Periodic minorants for the fluxonium potential 0.125φ² + cos φ − 0.5 cos 2φ

A Josephson junction shunted by an inductor, at half a flux quantum, has H = 4n² + V in units of its charging energy, with V = 0.125φ² + cos φ − 0.5 cos 2φ. Here n = −i d/dφ, and φ runs over the whole line. Bound the two lowest levels, E₀ and E₁.

Bounds, including those on π² and E₁ − E₀, are rounded outwards (lower ones down, upper ones up). Gaps come from the printed numbers.

Replacing the cosines by −1.5 leaves an oscillator of frequency √2, so E₀ ≥ −0.80 and E₁ ≥ 0.62. To do better, take a whole number M, put z = cos(φ/M), and keep the first J of the positive terms in φ² = M²[2(1 − z) + (1/3)(1 − z)² + (4/45)(1 − z)³ + …], for |φ| ≤ πM. Neumann cuts at ±πM only lower the levels, so in each parity the lesser of the inner level and the least V outside is a lower bound. With M = 3, V > 9.525 outside, as π² > 9.8, and J = 1 gives V ≥ −16z⁶ + 24z⁴ + 4z³ − 9z² − 5.25z + 2.75 inside. The inner problem's lowest even and odd states ψ have the sign of a factor G, so μₜ = ∫zᵗGψ dφ are moments of a positive measure (Handy and Bessis). Write (H − E)Gh(z) = GR, with primes for d/dz. Then ∫GRψ dφ = 0 is their recursion.
For E₀, with G = 1 and μ₀ = 1:
  R = ((4/9)z² − 4/9)h″ + (4/9)zh′ + (−16z⁶ + 24z⁴ + 4z³ − 9z² − 5.25z + 2.75 − E)h
  −16μₜ₊₆ + 24μₜ₊₄ + 4μₜ₊₃ − 9μₜ₊₂ − 5.25μₜ₊₁ + [(1/36)(16t² + 99) − E]μₜ − (4/9)t(t − 1)μₜ₋₂ = 0
  μ₆ = (11 − 4E − 21μ₁ − 36μ₂ + 16μ₃ + 96μ₄)/64
  μ₇ = (115μ₁ − 36Eμ₁ − 189μ₂ − 324μ₃ + 144μ₄ + 864μ₅)/576
  μ₈ = (233 − 108E − 567μ₁ − 646μ₂ − 72Eμ₂ + 54μ₃ + 1944μ₄ + 288μ₅)/1152
At E = 0.71,
  h = −z⁸ + 50z⁷ + 60z⁶ − 80z⁵ − 120z⁴ + 80z² + 78z + 35
  h′ = −8z⁷ + 350z⁶ + 360z⁵ − 400z⁴ − 480z³ + 160z + 78
  h″ = −56z⁶ + 2100z⁵ + 1800z⁴ − 1600z³ − 1440z² + 160
  R = 16z¹⁴ − 800z¹³ − 984z¹² + 2476z¹¹ + 3569z¹⁰ − 2124.75z⁹ − (2390843/450)z⁸ − (1189/9)z⁷ + (178528/45)z⁶ + (37646/45)z⁵ − (21992/15)z⁴ − (2438/9)z³ + (19883/90)z² + (3011/300)z + 13/45
R is positive for −1 < z < 1, with minimum 0.18 at z ≈ −0.0220. As h > 0 too, the local energy E + R/h exceeds E, and E₀ > 0.71 (Barta).
For E₁, with G = sin(φ/6) and μ₀ = 1:
  R = ((4/9)z² − 4/9)h″ + ((8/9)z + 4/9)h′ + (−16z⁶ + 24z⁴ + 4z³ − 9z² − 5.25z + 103/36 − E)h
  −16μₜ₊₆ + 24μₜ₊₄ + 4μₜ₊₃ − 9μₜ₊₂ − 5.25μₜ₊₁ + [(1/36)(16t² + 16t + 103) − E]μₜ + (4/9)tμₜ₋₁ − (4/9)t(t − 1)μₜ₋₂ = 0
  μ₆ = (103 − 36E − 189μ₁ − 324μ₂ + 144μ₃ + 864μ₄)/576
  μ₇ = (16 + 135μ₁ − 36Eμ₁ − 189μ₂ − 324μ₃ + 144μ₄ + 864μ₅)/576
  μ₈ = (245 − 108E − 503μ₁ − 574μ₂ − 72Eμ₂ + 54μ₃ + 1944μ₄ + 288μ₅)/1152
At E = 1.44,
  h = z⁸ + 2z⁷ − 0.5z⁶ − 3.7z⁵ − 2.3z⁴ + 1.26z³ + 3.09z² + 2.73z + 1.08
  h′ = 8z⁷ + 14z⁶ − 3z⁵ − 18.5z⁴ − 9.2z³ + 3.78z² + 6.18z + 2.73
  h″ = 56z⁶ + 84z⁵ − 15z⁴ − 74z³ − 27.6z² + 7.56z + 6.18
  R = −16z¹⁴ − 32z¹³ + 32z¹² + 111.2z¹¹ + 23.8z¹⁰ − 134.21z⁹ − (82817/900)z⁸ + (125029/1800)z⁷ + (66001/900)z⁶ − (32947/2250)z⁵ − (102841/4500)z⁴ + 0.8381z³ + 2.5254z² + (689/30000)z + 11/7500
R is positive for −1 < z < 1, with minimum 0.0014 at z ≈ −0.00456. Also h > 0, so E₁ > 1.44.

The table has the best bounds found for other M and J too, each with an exactly checked h. Diagonalization guides the choice of M, E and the highest moment, and the times leave out the lower orders run first. The gap is from E₀'s lower bound to its best upper bound, which is given below, relative to E₁ − E₀ ≈ 0.796.

M | J | highest moment in either parity | E₀ ≥ | E₁ ≥ | gap | seconds
3 | 1 | 20 | 0.755 | 1.47 | 0.075 | 0.4
3 | 2 | 24 | 0.803 | 1.580 | 0.015 | 0.5
4 | 1 | 32 | 0.781 | 1.532 | 0.043 | 0.9
4 | 3 | 32 | 0.81436 | 1.6094 | 8.2×10⁻⁴ | 1
5 | 4 | 48 | 0.814983 | 1.611360 | 3.7×10⁻⁵ | 4
6 | 8 | 56 | 0.81501221 | 1.611458528 | 5.5×10⁻⁷ | 7

For M = 4 and J = 3 the potential is (−5760z⁸ + 11520z⁶ − 6480z⁴ − 16z³ + 828z² − 528z + 481)/90. Moments up to z⁸, z¹², z¹⁶, z²⁰, z²⁴ and z³² give E₀ ≥ −0.4, 0.32, 0.776, 0.8078, 0.81403 and 0.81436.

From above, a Gaussian of variance v, and φ times it, have the energies
  1/v + 0.125v + exp(−0.5v) − 0.5 exp(−2v)
  3/v + 0.375v + (1 − v) exp(−0.5v) − 0.5(1 − 4v) exp(−2v)

oscillator states of each parity | v | E₀ ≤ | E₁ ≤
1 | 4 | 0.886 | 1.85
4 | 1.4 | 0.8176 | 1.6186
12 | 1.4 | 0.81501283 | 1.61145883
45 | 1 | 0.81501265 | 1.611458579

So the best bounds put the transition energy E₁ − E₀ in [0.796445878, 0.796446369].